Γ₈⊗t₂ Jahn–Teller model: lowest level of a sector

An electronic quartet is coupled to three degenerate vibrations aᵢ through Hermitian 4×4 matrices with ΓᵢΓₖ + ΓₖΓᵢ = 2δᵢₖ. Their number of quanta, N = Σaᵢ†aᵢ, has no cut-off, and in units of one quantum
H = N + 1.5ΣᵢΓᵢ(aᵢ + aᵢ†).
Enclose the lowest energy E among the states that H connects to a state of one quantum that ΣΓᵢaᵢ annihilates.

Bounds are rounded outwards (lower ones down, upper ones up). Gaps, misses and percentage errors come from the printed numbers.

With A = ΣΓᵢaᵢ, anticommutation gives AA† + A†A = 2N + 3. So repeated A† generates a chain from N = 1, along which A†A takes the values 0, 5, 2, 7, 4, …. In this chain d(n) = ⟨n|H|n⟩ and β(n) = ⟨n−1|H|n⟩², counting sites from 0.
d(2j) = 2j + 1, β(2j) = 2.25(2j).
d(2j+1) = 2j + 2, β(2j+1) = 2.25(2j+5).
Thus d = 1, 2, 3, 4, 5, 6, 7, 8, … and β = 0, 11.25, 4.5, 15.75, 9, 20.25, 13.5, 24.75, ….

For any weight q > 0, a link can lower the energy by at most qψ(n)² + (β/q)ψ(n−1)², by a completed square. So H ≥ diag R, with R(n) = d(n) − q(n) − β(n+1)/q(n+1) and q(0) = 0. The weights q(2j) = 2j and q(2j+1) = 0.6(2j+5) give
R(2j) = 2j + 1 − 2j − 3.75 = −2.75,
R(2j+1) = 2j + 2 − 0.6(2j+5) − 2.25 = 0.8j − 3.25.
So R = −2.75, −3.25, −2.75, −2.45, −2.75, … and E ≥ R(1) = −3.25.

Now keep sites 0 to 9 exact. For the tail, q(2j) = 0.9(2j) and q(2j+1) = 0.625(2j+5) give
R(2j) = 2j + 1 − 0.9(2j) − 3.6 = 0.2j − 2.6,
R(2j+1) = 2j + 2 − 0.625(2j+5) − 2.5 = 0.75j − 3.625.
Beyond site 9, R(n) ≥ R(10) = −1.6 ≥ x = −2.764, so there the pivots of H − x, eliminated inwards by p(n) = d(n) − x − β(n+1)/p(n+1), are at least q(n). From q(10) = 9, rounding down:
p(9): 12.764 − 22.5/9 → 10.264
p(8): 11.764 − 29.25/10.264 → 8.914
p(7): 10.764 − 18/8.914 → 8.744
p(6): 9.764 − 24.75/8.744 → 6.933
p(5): 8.764 − 13.5/6.933 → 6.816
p(4): 7.764 − 20.25/6.816 → 4.793
p(3): 6.764 − 9/4.793 → 4.886
p(2): 5.764 − 15.75/4.886 → 2.54
p(1): 4.764 − 4.5/2.54 → 2.992
p(0): 3.764 − 11.25/2.992 → 0.003
All are positive, so E ≥ −2.764. The state ψ = (45, −50, 42, −34, 21, −14, 7, −4, 2, −1) has Σψ² = 8152 and Σdψ² = 2025 + 5000 + 5292 + 4624 + 2205 + 1176 + 343 + 128 + 36 + 10 = 20839, and the links subtract 2(2250√11.25 + 2100√4.5 + 1428√15.75 + 714√9 + 294√20.25 + 98√13.5 + 28√24.75 + 8√18 + 2√29.25) ≥ 43355.6, so ⟨H⟩ ≤ (20839 − 43355.6)/8152 ≤ −2.762.

The coupling lowers the level by S = d(0) − E ≈ 3.76. Each row is a separate certificate, whose pivots keep more digits than the worked ones.
last site kept | lower (pivots) | upper (chain cut there) | gap/S | time
1 | −3.19 | −1.89 | 0.35 | 3 ms
3 | −2.88 | −2.56 | 0.085 | 4 ms
5 | −2.779 | −2.730 | 0.013 | 10 ms
8 | −2.7632 | −2.7617 | 4.0e-4 | 6 ms
11 | −2.762688 | −2.762677 | 2.9e-6 | 4 ms
14 | −2.762685021 | −2.762684963 | 1.5e-8 | 4 ms

The bound −3.25 misses by 13% of S, of which 86% is ⟨R⟩ − R(1) and 14% the dropped squares. Uncertified, ⟨N⟩ ≈ 2.57.

Second-order perturbation theory about site 0 gives 1 − 11.25/1 ≈ −10.250, which is too low by 199% of S. Fourth order adds (11.25/1²)(11.25/1 − 4.5/2) ≈ 101.250, and the sum, 91.000, is too high by 2494% of S.

With the couplings scaled by λ, new round weights, and the miss and S taken from each row's upper bound:
λ | bound from the least R | E | its miss/S
0.25 | 0.4375 | [0.4912, 0.4913] | 11%
0.5 | −0.5000 | [−0.4299, −0.4298] | 4.9%
1.5 | −7.10 | [−5.85, −5.84] | 18%
2 | −11.00 | [−9.89, −9.88] | 10%
3 | −22.75 | [−21.20, −21.19] | 7.0%